Relaxation rate of a birth–death process with pairwise autocatalysis

A count n = 0, 1, 2, … rises by one at rate b(n) = 2 + 0.5n + 0.5n(n − 1) (inflow + division + pairwise autocatalysis) and falls by one at rate d(n) = 0.1n(n − 1)(n − 2) + min(n, 4) (three-body loss + service). Bound the generator's gap Δ, with no cut-off on n.

Bounds are rounded outwards (lower ones down, upper ones up), and the constant B in Hardy's inequality is rounded up. Percentages come from the printed bounds.

For any observable f, the differences f(n+1) − f(n) decay under a tridiagonal matrix whose row n is −d(n), a(n) = b(n) + d(n+1), −b(n+1). Constants drop out, so its lowest level is Δ. A positive trial vector with successive ratios v(n) gives Chen's Barta-type bound Δ ≥ inf κ(n), κ = a(n) − d(n)/v(n−1) − b(n+1)v(n).
With v = 1, κ = 0.3n² − 1.3n − 0.5 for n ≥ 4, and runs 0.5, −0.5, −0.9, −0.7, −0.9, 0.5, …. Its least value is at n = 2, and gives no bound.

From π(n+1)/π(n) = b(n)/d(n+1), the equilibrium π runs 0.046, 0.092, 0.115, 0.127, 0.129, 0.129, 0.117, 0.094, 0.066, 0.041, 0.023, 0.012, 0.0054, 0.0023, …, with median 4. Hardy's inequality gives Δ ≥ 1/(4B), where B is the largest product of a tail's probability and the resistance Σ1/(πb) between it and the median. From the unrounded π, the largest on each side are 0.137 × 7.75 for n ≤ 1 and 0.362 × 1.31 for n ≥ 6. So Δ ≥ 1/(4 × 1.07) ≥ 0.233.

To force κ ≥ x, take p(n) = b(n+1)v(n) from the pivots p(n) = a(n) − x − b(n)d(n)/p(n−1):
n | b | d | a | p at x = 0.81, rounded down | at 0.82, up
0 | 2 | 0 | 3 | 2.19 | 2.18
1 | 2.5 | 1 | 4.5 | 2.548 | 2.534
2 | 4 | 2 | 7.6 | 3.65 | 3.623
3 | 6.5 | 3.6 | 12.9 | 5.679 | 5.622
4 | 10 | 6.4 | 20 | 7.92 | 7.797
5 | 14.5 | 10 | 30.5 | 11.38 | 11.09
6 | 20 | 16 | 45 | 16.07 | 15.33
7 | 26.5 | 25 | 64.1 | 22.06 | 20.07
8 | 34 | 37.6 | 88.4 | 29.63 | 23.89
9 | 42.5 | 54.4 | 118.5 | 39.66 | 20.91
10 | 52 | 76 | 155 | 54.54 | −34.82
11 | 62.5 | 103 | 198.5 | 79.65 | –
12 | 74 | 136 | 249.6 | – | –
As p(11) ≥ b(12), continue with v = 1. Then κ(12 + j) − 0.81 ≥ 0.3j² + 5.9j + 26.29 ≥ 0, so Δ ≥ 0.81. The pivot −34.82 shows that a finite block has a level at or below 0.82, so Δ ≤ 0.82.

The same two tests, with x optimized:
pivots kept | tail v | Δ ≥ | Δ ≤ | width over the best upper bound | seconds
3 | 1 | none | 1.51 | – | 0.05
5 | 1 | none | 1.08 | – | 0.05
8 | 1 | 0.648 | 0.861 | 26% | 0.04
10 | 1 | 0.797 | 0.825 | 3.4% | 0.03
13 | 1 | 0.81211 | 0.81339 | 0.16% | 0.04
15 | 1 | 0.812560 | 0.812692 | 0.016% | 0.04
18 | 1 | 0.812599 | 0.812603 | <0.001% | 0.04

So 0.812599 ≤ Δ ≤ 0.812603, a width of under 0.001% of the upper bound. Hardy reaches 29% of that bound. The test function n has ⟨b⟩/Var n ≈ 16.3/7.40, about 2.71 times that bound (uncertified).